The magnetization curve of the spin-½ Heisenberg ladder with columnar dimerization

Each cell n ∈ ℤ has spins aₙ, bₙ, cₙ and dₙ of length ½ (ħ = 1), and

H = H₀ − h Sᶻ_total, with H₀ = Σₙ [aₙ·cₙ + bₙ·dₙ + 0.5 (cₙ·aₙ₊₁ + dₙ·bₙ₊₁) + 0.25 (aₙ·bₙ + cₙ·dₙ)].

Bound M, the ground state's Sᶻ per cell, for h ≥ 0.

Bounds on energies, M and h are rounded outwards (lower ones down, upper ones up). Widths come from the printed bounds.

Let e(h) be the ground-state energy per cell. At h = 0.4, the translates of

K = a₁·c₁ + b₁·d₁ + 0.5 c₁·a₂ + 0.5 d₁·b₂ + 0.3 a₁·b₁ − 0.05 a₂·b₂ + 0.25 c₁·d₁ − 0.4 aᶻ₁ − 0.4 bᶻ₁ − 0.4 cᶻ₁ − 0.4 dᶻ₁

add up to H. The lowest sectors of K begin at −1.622 for total Sᶻ = −1 (15 states), −1.686 for 0 (20), −1.696 for 1 (15) and −0.980 for 2 (6). So e(0.4) ≥ −1.696.

Below, L ≤ e comes in the same way from clusters of up to ten spins, with the best added operator that cancels between translates. These are separate certificates, which are not printed, and L(0.4) = −1.594 improves on the bound from K. A matrix-product state with ⟨H₀⟩ ≤ ε and magnetization m (both rounded safely) gives e ≤ U = ε − hm, rounded up. Reversing all spins shows that M ≥ 0 for h > 0. A ground state at h is a trial state at h′, so (h′ − h)M ≤ U(h) − L(h′), and the best h′ on each side gives the last column. A cluster certificate proves M = 2 for h > 1.751.

h | ε | m | U | L | proved M
0 | −1.5827 | 0 | −1.5827 | −1.594 | within ±0.029
0.2 | −1.5827 | 0 | −1.5827 | −1.594 | 0 to 0.057
0.4 | −1.5827 | 0 | −1.5827 | −1.594 | 0 to 0.15
0.6 | −1.4953 | 0.1553 | −1.5884 | −1.611 | 0 to 0.46
0.8 | −1.3206 | 0.4062 | −1.6455 | −1.68 | 0.17 to 0.69
1 | −1.1115 | 0.6385 | −1.75 | −1.783 | 0.35 to 0.90
1.2 | −0.8381 | 0.8865 | −1.9019 | −1.929 | 0.59 to 1.14
1.4 | −0.4862 | 1.1563 | −2.105 | −2.129 | 0.88 to 1.41
1.6 | 0.0549 | 1.5163 | −2.3711 | −2.386 | 1.21 to 1.77
1.8 | 0.875 | 2 | −2.725 | −2.725 | 2

The trial energy −1.5827 exceeds L(0.6) by at most 0.0283, so M ≤ 0.0283/(0.6 − h) below 0.6. For 0 < h ≤ 0.3, this keeps M within 0 to 0.095. The trial state at h = 0 has, averaged over n, ⟨aₙ·cₙ⟩ = −0.700, ⟨bₙ·dₙ⟩ = −0.700, ⟨cₙ·aₙ₊₁⟩ = −0.122, ⟨dₙ·bₙ₊₁⟩ = −0.122, ⟨aₙ·bₙ⟩ = −0.121 and ⟨cₙ·dₙ⟩ = −0.121.

At h = 0.2, the rows 0 and 0.4 give (−1.594 + 1.5827)/0.2 ≤ M ≤ (−1.5827 + 1.594)/0.2. That interval depends on the cluster (a run of sites in the order a₁, b₁, c₁, d₁, a₂, …) as follows. The row a₁…b₂ beats the −1.696 of K on the same cluster, because K has only simple weights and no other added operator.

best of up to three clusters of each length, by the sum of both L | L(0) | L(0.4) | M(0.2) | width, as a part of saturation | time
a₁…b₂ | −1.652 | −1.686 | 0 to 0.52 | 26% | 0.2 s
a₁…c₂ | −1.645 | −1.667 | 0 to 0.43 | 22% | 0.3 s
a₁…d₂ | −1.644 | −1.644 | 0 to 0.31 | 16% | 0.5 s
a₁…a₃ | −1.618 | −1.618 | 0 to 0.18 | 9.0% | 2 s
first table (up to 10 spins) | −1.594 | −1.594 | 0 to 0.057 | 2.9% | 7 s

The rounded table can't prove an exactly flat plateau, but it limits how wide one can be. A state of magnetization M has ⟨H₀⟩ ≥ L + hM for every row of the first table. To be a ground state it must lie at or below every trial energy, which is possible only between the fields listed here for chosen values of M.

M | ⟨H₀⟩ ≥ | lowest h | highest h
0 | −1.594 | 0 | (−1.4953 + 1.594)/0.1553 ≤ 0.64
1 | −0.729 | (−0.729 + 1.1115)/(1 − 0.6385) ≥ 1.05 | (0.0549 + 0.729)/(1.5163 − 1) ≤ 1.52